Counting the levels of LiHe⁴⁺ under −0.78125 at R = 8

An electron in ℝ³ has H = −½Δ − 3/r_A − 2/r_B in atomic units, with A and B fixed 8 apart. How many states, not counting spin, lie below E = −0.78125?

Intervals for energies are rounded outwards (lower ends down, upper ends up). The percentage comes from the printed numbers.

The united atom, of charge 5, has n < 4 there, or 1 + 4 + 9 = 14 states. Separate atoms, each shifted by the other charge over R, have 1 + 4 = 5 on A under −17/32 and 1 + 4 = 5 on B under −13/32. The classical phase space holds 12.1. None of this is a proof.

With ξ = (r_A+r_B)/8, η = (r_B−r_A)/8 and axial angular momentum ±m, 2r_Ar_B(H + 0.78125) splits into
X = −∂(ξ²−1)∂ + m²/(ξ²−1) + 25(ξ²−1) − 40ξ and Y = −∂(1−η²)∂ + m²/(1−η²) + 25(1−η²) − 8η.
Its positive prefactor keeps the number of negative directions, so each pair of eigenvalues with αᵢ + βⱼ < 0 is one level under −0.78125, whose united-atom name has l = j+m and n = i+l+1. On Laguerre and Legendre series X and Y are diagonal plus squares. Dropping all squares gives αᵢ ≥ 10(2i+m+1) − m²/4 − 52 and βⱼ ≥ l(l+1) − 8. Keeping the squares among the first N and L coefficients raises these floors, and setting the other coefficients to zero gives ceilings. That brackets the number of levels at each m:
N | L | m=0 | m=1 | m≥2 | states | time
0 | 0 | 0–15 | 0–9 | 0–7 | 0–47 | 1 ms
2 | 3 | 4–11 | 2–6 | 0–2 | 8–27 | 7 ms
3 | 5 | 6–9 | 2–3 | 0 | 10–15 | 8 ms
4 | 7 | 6–7 | 3 | 0 | 12–13 | 9 ms
5 | 9 | 6–7 | 3 | 0 | 12–13 | 10 ms
6 | 12 | 6 | 3 | 0 | 12 | 10 ms

Here are the eigenvalues, each certified to a unit in its last place, and the last β with which each α has a negative sum. All of them grow with m, so the first empty m ends the list.
m = 0: α = −33.558, −17.228, 3.412, …; β = 1.798, 15.948, 18.939, 27.373, 33.584, …. −33.558 pairs up to 27.373 (1sσ to 4fσ); −17.228 pairs up to 15.948 (2sσ, 3pσ).
m = 1: α = −26.7, −7.9, …; β = 11.6, 23.2, 26.3, 34.3, …. −26.7 pairs up to 26.3 (2pπ to 4fπ).
m = 2: α = −19.4, …; β = 21.3, …. No sum is negative.
That makes exactly 6 + 2×(3) = 12 states.

Compared with the united atom, 4fπ and 4fσ have sunk below −0.78125 while 3sσ, 3pπ and 3dδ have risen above −0.78125. The last level in is 4fπ, in [−0.79048, −0.79047], and the first out is 5gσ, in [−0.78037, −0.78036]. Phase space was 0.83% too high.

At R = 4, X's last terms become 6.25(ξ²−1) − 20ξ, and Y's 6.25(1−η²) − 4η.
m = 0: α = −19.4, −12.1, −1.1, 12.6, …; β = 0.8, 6.4, 9.3, 15.3, 23.2, …. −19.4 pairs up to 15.3 (1sσ to 4fσ); −12.1 pairs up to 9.3 (2sσ to 4dσ); −1.1 pairs up to 0.8 (3sσ).
m = 1: α = −17.4, −7.6, 5.0, …; β = 5.5, 10.1, 15.5, 23.4, …. −17.4 pairs up to 15.5 (2pπ to 4fπ); −7.6 pairs up to 5.5 (3pπ).
m = 2: α = −14.8, −3.2, …; β = 10.7, 16.2, …. −14.8 pairs up to 10.7 (3dδ).
m = 3: α = −12.0, …; β = 17.2, …. No sum is negative.
That makes exactly 8 + 2×(4 + 1) = 18 states. From R = 8, the list gains 3dδ, 3pπ, 3sσ and 4dσ.

At R = 16, X's last terms become 100(ξ²−1) − 80ξ, and Y's 100(1−η²) − 16η.
m = 0: α = −63.2, −27.1, 13.2, …; β = 3.8, 34.1, 41.2, 67.6, …. −63.2 pairs up to 41.2 (1sσ to 3dσ); −27.1 pairs up to 3.8 (2sσ).
m = 1: α = −46.3, −8.0, …; β = 23.6, 52.1, …. −46.3 pairs up to 23.6 (2pπ).
m = 2: α = −29.2, …; β = 43.4, …. No sum is negative.
That makes exactly 4 + 2×(1) = 6 states. From R = 8, the list loses 3dπ, 3pσ, 4fπ and 4fσ.